SU(2) electrons at fillings 1/3, 4/5 and 3/2 of a Landau level that is 90% n = 1 and 10% n = 0, above a metal gate

Electrons with two degenerate flavours on the infinite plane are confined to a Landau level that is 90% n = 1 and 10% n = 0, with ν particles per flux quantum. Lengths are in magnetic lengths ℓ, and energies in e²/ℓ. A metal plane at distance 3 gives each charge an opposite image. The pair potential is v(r) = 1/r − 1/√(r² + 36), with transform v̂(k) = 2π(1 − exp(−6k))/k. The level's form factor is F = 1 − (9/20)x, with x = k². We bound ε, the least interaction energy per particle less the uniform mean field, over all flavour states, in this projected model.

Bounds are rounded outwards: lower ones and their terms down, and upper ones (the trial states' energies) up. Gaps and percentages come from the printed numbers.

The guiding centres Rⱼ have a structure factor s = ⟨|Σⱼ exp(ik·Rⱼ)|²⟩/N ≥ 0, averaged over angles and without the mean density's peak. Write x = k² and [f] = ∫s f exp(−x/2) dx. A particle has on average aₘ = 2ν − 2(−1)ᵐ + [Lₘ] ≥ 0 partners of relative angular momentum m, with Laguerre's Lₘ(x). Swapping a pair's flavours gives −(−1)ᵐ, so the SU(2) generators' structure factor, also nonnegative, has moments [Lₘ]′ = 3 − (3/2)aₘ for even m and −3 + (1/2)aₘ for odd m. Pairs of holes can't be negative in number either, so aₘ ≥ 12 − 12/ν for odd m and 4 − 4/ν for even m. With U = (1 − (9/20)x)² v̂/(4π), ε = ε₀ + [U]/2, where ε₀ = −½∫U exp(−x/2) dx = −0.36555, rounded down. Since s ≥ 0, any W ≤ U has [W] ≤ [U], and any Y ≥ 0 has [Y] ≥ 0. A certificate is a W whose moment the constraints bound from below. Interval arithmetic proves each inequality for all x > 0.

ν = 1/3.
W = 0.092L₀ + 0.015L₁ + 0.077L₂ + 0.009L₃ = 0.193 − 0.196x + 0.104x²/2 − 0.009x³/6 ≤ U

x | 0.5 | 1 | 2.5 | 4 | 7 | 9.5 | 15
U | 0.4186 | 0.1509 | 0.0049 | 0.1600 | 0.8736 | 1.740 | 4.268
W | 0.1078 | 0.0475 | 0.0046 | 0.1450 | 0.8545 | 1.738 | 3.891

So [W] = 0.29 − 0.386ν + 0.092a₀ + 0.015a₁ + 0.077a₂ + 0.009a₃, and ε ≥ −0.36555 + 0.08066 = −0.28489.

ν = 4/5.
W = 0.05575L₀ + 0.0592L₂ + 0.0031L₃ = 0.11805 − 0.1277x + 0.0685x²/2 − 0.0031x³/6 ≤ U
Y = 0.0001L₀ ≥ 0

x | 0.5 | 1 | 2.5 | 4 | 7 | 10 | 15 | 20.1
U | 0.4186 | 0.1509 | 0.0049 | 0.1600 | 0.8736 | 1.937 | 4.268 | 7.218
W | 0.0627 | 0.0241 | 0.0048 | 0.1222 | 0.7252 | 1.749 | 4.165 | 7.193
Y | 0.0001 | 0.0001 | 0.0001 | 0.0001 | 0.0001 | 0.0001 | 0.0001 | 0.0001

So [W] − [Y]′ = 0.2234 − 0.2361ν + 0.0559a₀ + 0.0592a₂ + 0.0031a₃, and ε ≥ −0.36555 + 0.01726 = −0.34829.

ν = 3/2.
W = (1/16)L₀ − 0.00005L₁ + 0.06895L₂ + 0.00615L₃ = 0.13755 − 0.1563x + 0.0874x²/2 − 0.00615x³/6 ≤ U
Y = 0.0002L₀ − 0.0001L₁ + 0.0001L₂ − 0.0001L₃ = 0.0001 + 0.0002x − 0.0002x²/2 + 0.0001x³/6 ≥ 0

x | 0.5 | 1 | 2 | 2.7 | 4 | 7 | 11.8 | 15
U | 0.4186 | 0.1509 | 0.0035 | 0.0141 | 0.1600 | 0.8736 | 2.704 | 4.268
W | 0.0702 | 0.0239 | −0.0085 | 0.0139 | 0.1460 | 0.8332 | 2.694 | 4.166
Y | 0.0002 | 0.0002 | 0.0002 | 0.0002 | 0.0004 | 0.0023 | 0.0159 | 0.0369

So [W] − [Y]′ ≥ 0.03721 + 0.0628(a₀ − 4/3) + 0.0691(a₂ − 4/3) + 0.0062(a₃ − 4), and ε ≥ −0.36555 + 0.01860 = −0.34695.

Upper bounds come from Hartree–Fock states with full flavours and one partly filled. Uniform occupation f of a flavour gives its particles fε₀.

State | ν = 1/3 | ν = 4/5 | ν = 3/2
uniform occupation | −0.1218 | −0.2924 | −0.3046
stripes | −0.2284 (period 4.8) | −0.3200 (period 5.2) | −0.3323 (period 4.7)
triangular Wigner crystal | −0.2450 | −0.3281 (of holes) | −0.3324
triangular crystal of 2-particle bubbles | −0.2290 | −0.3120 (of holes) | −0.3337
triangular crystal of 3-particle bubbles | −0.1917 | – | −0.3306

Optimized lower bounds follow, first from the pair constraints up to a given m, and last with one group of them left out.

Constraints | ν = 1/3 | ν = 4/5 | ν = 3/2 | Time
s ≥ 0 alone | −0.3656 | −0.3656 | −0.3656 | –
m ≤ 1 | −0.3656 | −0.3656 | −0.3656 | 0.03 s
m ≤ 3 | −0.2846 | −0.3481 | −0.3467 | 0.05 s
m ≤ 5 | −0.2846 | −0.3460 | −0.3467 | 0.07 s
m ≤ 7 | −0.2846 | −0.3459 | −0.3466 | 0.09 s
m ≤ 11 | −0.2840 | −0.3458 | −0.3466 | 0.2 s
m ≤ 15 | −0.2840 | −0.3457 | −0.3466 | 0.2 s
m ≤ 19 | −0.2839 | −0.3455 | −0.3466 | 0.3 s
m ≤ 19 without aₘ ≥ 0 | −0.3656 | −0.3656 | −0.3466 | –
m ≤ 19 without the flavour channel | −0.2839 | −0.3458 | −0.3466 | –
m ≤ 19 without hole pairs | – | – | −0.3656 | –

With gaps relative to the best trial energy:
At ν = 1/3, −0.2839 ≤ ε ≤ −0.2450 (16%); at maximal polarization, the pair constraints of the one partly filled flavour give ε ≥ −0.2822.
At ν = 4/5, −0.3455 ≤ ε ≤ −0.3281 (5.3%); at maximal polarization, the pair constraints of the one partly filled flavour give ε ≥ −0.3325.
At ν = 3/2, −0.3466 ≤ ε ≤ −0.3337 (3.9%); at maximal polarization, the pair constraints of the one partly filled flavour give ε ≥ −0.3450.

The first amplitudes at the relaxations' optima are uncertified, and 0 means under 0.0005.

m | 0 | 1 | 2 | 3 | 4 | 5 | 6 | 7
pseudopotential Vₘ | 0.469 | 0.294 | 0.291 | 0.173 | 0.129 | 0.102 | 0.0843 | 0.0714
ν = 1/3: aₘ with pair constraints | 0 | 0 | 0 | 0 | 0.49 | 5.36 | 0.12 | 0
in the best trial state | 0 | 0.28 | 0 | 1.40 | 0 | 2.08 | 0 | 1.52
ν = 4/5: aₘ with pair constraints | 0 | 2.92 | 0 | 1.28 | 4.06 | 0.46 | 0.20 | 4.61
in the best trial state | 0 | 3.00 | 0 | 3.04 | 0 | 3.18 | 0 | 3.35
ν = 3/2: aₘ with pair constraints | 1.33 | 4.31 | 1.33 | 4.00 | 2.54 | 4.99 | 1.33 | 4.00